The saturation field of a Heisenberg magnet on a graph of six sites and eleven bonds

Site i has spin sᵢ and spin vector Sᵢ (ħ = 1). When −BΣᵢ Sᵢᶻ is added, the fully polarized state is a ground state exactly when B ≥ B*. Enclose B* for
  (a) H = 4S₁·S₂ + 4S₁·S₃ + 4S₁·S₄ + 2S₁·S₅ + S₂·S₅ + 2S₂·S₆ + S₃·S₅ + 2S₃·S₆ + S₄·S₅ + 2S₄·S₆ + 4S₅·S₆, with all spins 3/2
  (b) H = S₁·S₂ + S₁·S₃ + S₁·S₄ + 2S₁·S₅ + S₂·S₅ + S₂·S₆ + S₃·S₅ + S₃·S₆ + S₄·S₅ + S₄·S₆ + 2S₅·S₆, with all spins 3/2
  (c) H = S₁·S₂ + S₁·S₃ + S₁·S₄ + 2S₁·S₅ + 2S₂·S₅ + S₂·S₆ + 2S₃·S₅ + S₃·S₆ + 2S₄·S₅ + S₄·S₆ + 2S₅·S₆, with all spins 1/2

Bounds are rounded outwards (lower ones down, upper ones up). Percentages come from the rounded numbers as printed.

(a) Put nᵢ = sᵢ − Sᵢᶻ ≥ 0 and let J be the couplings. Counted from the polarized state, the energy is Σ Jnᵢnⱼ + Σ (B − Σⱼ Jsⱼ)nᵢ plus the transverse exchange. With |A|² = A†A, that exchange is the cross part of W/2, where
  W = (1/12)|4S₁⁺ + 12S₂⁺ + S₅⁺ + 2S₆⁺|² + (1/12)|4S₁⁺ + 12S₃⁺ + S₅⁺ + 2S₆⁺|² + (1/21)|7S₁⁺ + 12S₄⁺ + 4S₅⁺ − 4S₆⁺|² + (1/28)|12S₄⁺ − 3S₅⁺ + 10S₆⁺|² + (1/16)|11S₅⁺ + 8S₆⁺|² + (19/16)|S₅⁺|².
The rest of W is Σ κᵢSᵢ⁻Sᵢ⁺, and Sᵢ⁻Sᵢ⁺ = nᵢ(2sᵢ + 1 − nᵢ) ≤ 2sᵢnᵢ. Both W and Σ Jnᵢnⱼ are nonnegative and can be dropped. So no number of flips lowers the energy once B ≥ Σⱼ Jsⱼ + κᵢsᵢ at every site:
site | Σⱼ Jsⱼ | κᵢ | field
1 | 21 | 4/3 + 4/3 + 7/3 = 5 | 57/2
2 | 21/2 | 12 | 57/2
3 | 21/2 | 12 | 57/2
4 | 21/2 | 48/7 + 36/7 = 12 | 57/2
5 | 27/2 | 1/12 + 1/12 + 16/21 + 9/28 + 121/16 + 19/16 = 10 | 57/2
6 | 15 | 1/3 + 1/3 + 16/21 + 25/7 + 4 = 9 | 57/2
So B* ≤ 57/2.

One magnon, made by Σ uᵢSᵢ⁻, lowers the energy if B < Σ Jsᵢsⱼ(uᵢ − uⱼ)²/Σ sᵢuᵢ². With u = (8, −3, −3, −3, −2, 3),
  B* ≥ [27·11² + (9/2)·10² + (27/4)·1² + (27/2)·6² + 9·5²]/[(3/2)·8² + 6·3² + (3/2)·2²] = 5913/208 ≥ 28.4278.

Hence 28.4278 ≤ B* ≤ 28.5, a gap of 0.25% of the lower bound. Numerically (uncertified) B* ≈ 28.4321, so the upper bound has 94% of the slack.

(b) Now
  W = (1/6)|S₁⁺ + 6S₂⁺ + S₅⁺ + S₆⁺|² + (1/6)|S₁⁺ + 6S₃⁺ + S₅⁺ + S₆⁺|² + (1/15)|5S₁⁺ + 3S₄⁺ + 5S₅⁺ + 5S₆⁺|² + (27/5)|S₄⁺|² + 2|S₁⁺ − S₆⁺|².
It is enough that B reach these fields:
site | Σⱼ Jsⱼ | κᵢ | field
1 | 15/2 | 1/6 + 1/6 + 5/3 + 2 = 4 | 27/2
2 | 9/2 | 6 | 27/2
3 | 9/2 | 6 | 27/2
4 | 9/2 | 3/5 + 27/5 = 6 | 27/2
5 | 21/2 | 1/6 + 1/6 + 5/3 = 2 | 27/2
6 | 15/2 | 1/6 + 1/6 + 5/3 + 2 = 4 | 27/2
So B* ≤ 27/2.

With u = (−1, 0, 0, 0, 2, −1),
  B* ≥ [(27/2)·1² + 9·3² + (27/4)·2²]/[3·1² + (3/2)·2²] = 27/2 = 13.5. The bounds meet, so B* = 27/2 = 13.5.

(c) Now
  W = (1/8)|S₁⁺ + 8S₂⁺ + 2S₅⁺ + S₆⁺|² + (1/8)|S₁⁺ + 8S₃⁺ + 2S₅⁺ + S₆⁺|² + (1/4)|3S₁⁺ + 4S₄⁺ + 2S₅⁺ + 3S₆⁺|² + |−S₁⁺ + 2S₄⁺ − S₆⁺|² + (7/2)|S₁⁺ − S₆⁺|².
It is enough that B reach these fields:
site | Σⱼ Jsⱼ | κᵢ | field
1 | 5/2 | 1/8 + 1/8 + 9/4 + 1 + 7/2 = 7 | 6
2 | 2 | 8 | 6
3 | 2 | 8 | 6
4 | 2 | 4 + 4 = 8 | 6
5 | 5 | 1/2 + 1/2 + 1 = 2 | 6
6 | 5/2 | 1/8 + 1/8 + 9/4 + 1 + 7/2 = 7 | 6
So B* ≤ 6.

With u = (−1, −1, −1, −1, 5, −1),
  B* ≥ [(5/2)·6²]/[(5/2)·1² + (1/2)·5²] = 6. The bounds meet, so B* = 6.